Weighted cluster bounds for the Hubbard model on the simple cubic lattice at n = 1

Spin-½ electrons move on an infinite three-dimensional lattice. The bond vectors, in the lattice basis, are (1,0,0), (0,1,0), (0,0,1). Each site has six bonds.

  H = −Σ_bonds t T_ij + Σ_sites (U/2) q_i²,

with T_ij = Σ_σ (c†_iσ c_jσ + h.c.) and q_i = n_i − 1. Here t = 1 and U = 8. There is n = 1 electron per site, and e is the ground-state energy per site. How well do clusters of 2 to 8 sites, and stars, bound e from below?

Bounds are rounded outwards (lower ones down, upper ones up), and levels are rounded down unless marked “about”; a tiny safety margin can shift even round values. Gaps and percentages come from the printed numbers.

Single bonds. Sharing each site's terms equally among its bonds writes H as a sum of two-site operators h.
  3 per cell: h = −T_12 + (2/3)(q_1² + q_2²). Its covalent and even ionic singlets form [[0, −2], [−2, 4/3]]. With N = 0 to 4 electrons the lowest levels are 4/3, −1/3, 2/3 − (2/3)√10 ≥ −1.4416, −1/3 and 4/3.
The minima add, so e ≥ 3 × (−1.4416) = −4.3248.

Stars. Give each site its own terms and half of each of its bonds. Its neighbours then enter through a single orbital 2, with hopping ½√(Σt²).
  Σt² = 6 × 1², so h = −√1.5 T_12 + 4 q_1², with lowest levels 4, 2 − 0.5√22 ≥ −0.3453, 2 − √10 ≥ −1.1623, 2 − 0.5√22 ≥ −0.3453 and 4 for N = 0 to 4.
So e ≥ −1.1623.

Upper bounds come from trial states. Uncorrelated sites, filled at random so as to minimize just the on-site terms, have energy 0. A Hartree–Fock state in a doubled cell (local spins up to 0.43, hardly any net spin) gives e ≤ −0.6693. Separate rods holding 2/3 of the bonds, in matrix-product states of bond dimension 50, give e ≤ −0.5055. A gap is the distance from a lower bound to −0.6693, relative to the energy 0.6693 gained over the uncorrelated sites.

Anderson's clusters. Averaging a ground state over the lattice's symmetries keeps its energy and gives equivalent terms equal means. So if a cluster operator h has the same total coefficient, for each type of term, as one cell of H, then e = ⟨h⟩, which is at least the lowest level λ of h over all sectors of particle number and Sᶻ. Particle–hole symmetry makes a chemical potential unnecessary. A cluster's means refer to the lowest state of h, or to a mixture if there are several. The table gives the lower bound on e when each total is shared equally, and when the shares are optimized. Sites are named by position, so 100 is the site at (1,0,0).
row | sites | shape | bonds | largest sector | equal weights | optimized | gap | seconds
(a) | 000 001 010 | path | 2 | 9 | −2.8629 | −2.6852 | 301% | <0.1
(b) | 000 001 010 011 | 4-ring | 4 | 36 | −1.9117 | −1.9117 | 186% | <0.1
(c) | 000 001 010 100 | star | 3 | 36 | −2.3402 | −2.0001 | 199% | <0.1
(d) | 000 001 010 011 100 | 4-ring, one dangling site | 5 | 100 | −1.9817 | −1.7519 | 162% | 0.1
(e) | 001 010 011 012 021 | star | 4 | 100 | −2.0572 | −1.6056 | 140% | <0.1
(f) | 000 001 010 011 100 101 | two 4-rings | 7 | 400 | −1.7998 | −1.6641 | 149% | 0.2
(g) | 001 010 011 012 021 111 | star | 5 | 400 | −1.8724 | −1.3467 | 101% | 0.2
(h) | 000 001 010 011 100 101 110 | three 4-rings | 9 | 1225 | −1.6538 | −1.5367 | 130% | 0.5
(i) | 011 101 110 111 112 121 211 | star | 6 | 1225 | −1.7384 | −1.1623 | 74% | 0.9
(j) | 000 001 010 011 100 101 110 111 | six 4-rings | 12 | 4900 | −1.4886 | −1.4886 | 122% | 1
(k) | 011 012 101 110 111 112 121 211 | 4-ring, four dangling sites | 8 | 4900 | −1.7359 | −1.1623 | 74% | 5
With equal weights (d), (e) and (k) each lose to some smaller cluster. Optimized, (g) with 6 sites beats every equal-weight row. At equal size, optimized (e) beats (d), (g) beats (f), (i) beats (h) and (k) beats (j) despite having fewer bonds.

Number the sites as listed, from 1. Row (a) has bonds 12 13. Its optimized weights round to
  h = −3(T_12 + T_13)/2 + 3.69 q_1² + 0.31(q_2² + q_3²)/2.
With 0, 1, 2, … electrons the lowest levels are about 4.00, −0.68, −2.60, −2.685, −2.60, −0.68, 4.00. The proved minimum gives e ≥ −2.6852.

Row (e) has bonds 13 23 34 35. Its optimized weights round to
  h = −3(T_13 + T_23 + T_34 + T_35)/4 + 4 q_3².
The levels are about 4.00, −0.50, −1.606, −1.606, −1.606, −1.606, −1.606, −1.606, −1.606, −0.50, 4.00. The proved minimum gives e ≥ −1.6056.

Row (g) has bonds 13 23 34 35 36. Its optimized weights round to
  h = −3(T_13 + T_23 + T_34 + T_35 + T_36)/5 + 4 q_3².
The levels are about 4.00, −0.41, −1.347, −1.347, −1.347, −1.347, −1.347, −1.347, −1.347, −1.347, −1.347, −0.41, 4.00. The proved minimum gives e ≥ −1.3467.

Row (i) has bonds 14 24 34 45 46 47. In its certificate, h is the sum over rows of the coefficient times the average of the operators.
operators | equal share | mean at equal shares (uncertified) | optimized coefficient, rounded
q_i², total 4:
  q_1², q_2², q_3², q_5², q_6², q_7² | 6/7 | 0.11 | 0
  q_4² | 1/7 | 0.41 | 4
The terms that leave no choice add −3(T_14 + T_24 + T_34 + T_45 + T_46 + T_47)/6.
The levels are about 4.00, −0.35, −1.162, −1.162, −1.162, −1.162, −1.162, −1.162, −1.162, −1.162, −1.162, −1.162, −1.162, −0.35, 4.00. The proved minimum gives e ≥ −1.1623. Equal weights let ⟨q_4²⟩ exceed ⟨q_1²⟩ by 0.30, and the optimum brings both to about 0.18.

Reweighting (i) gains 0.5761, or 54% of its gap at equal weights.

The gap 0.4930 of (i) splits among the terms of H by the difference of their uncertified means:
term | coefficient per site | mean in the bound | in the best trial state | part of the gap
T_ij | −3 | 0.6325 | 0.4059 | 0.680
q_i² | 4 | 0.1838 | 0.1371 | −0.187

Result: −1.1623 ≤ e ≤ −0.6693, a gap of 74%. The lower bound comes from the stars, as worked above.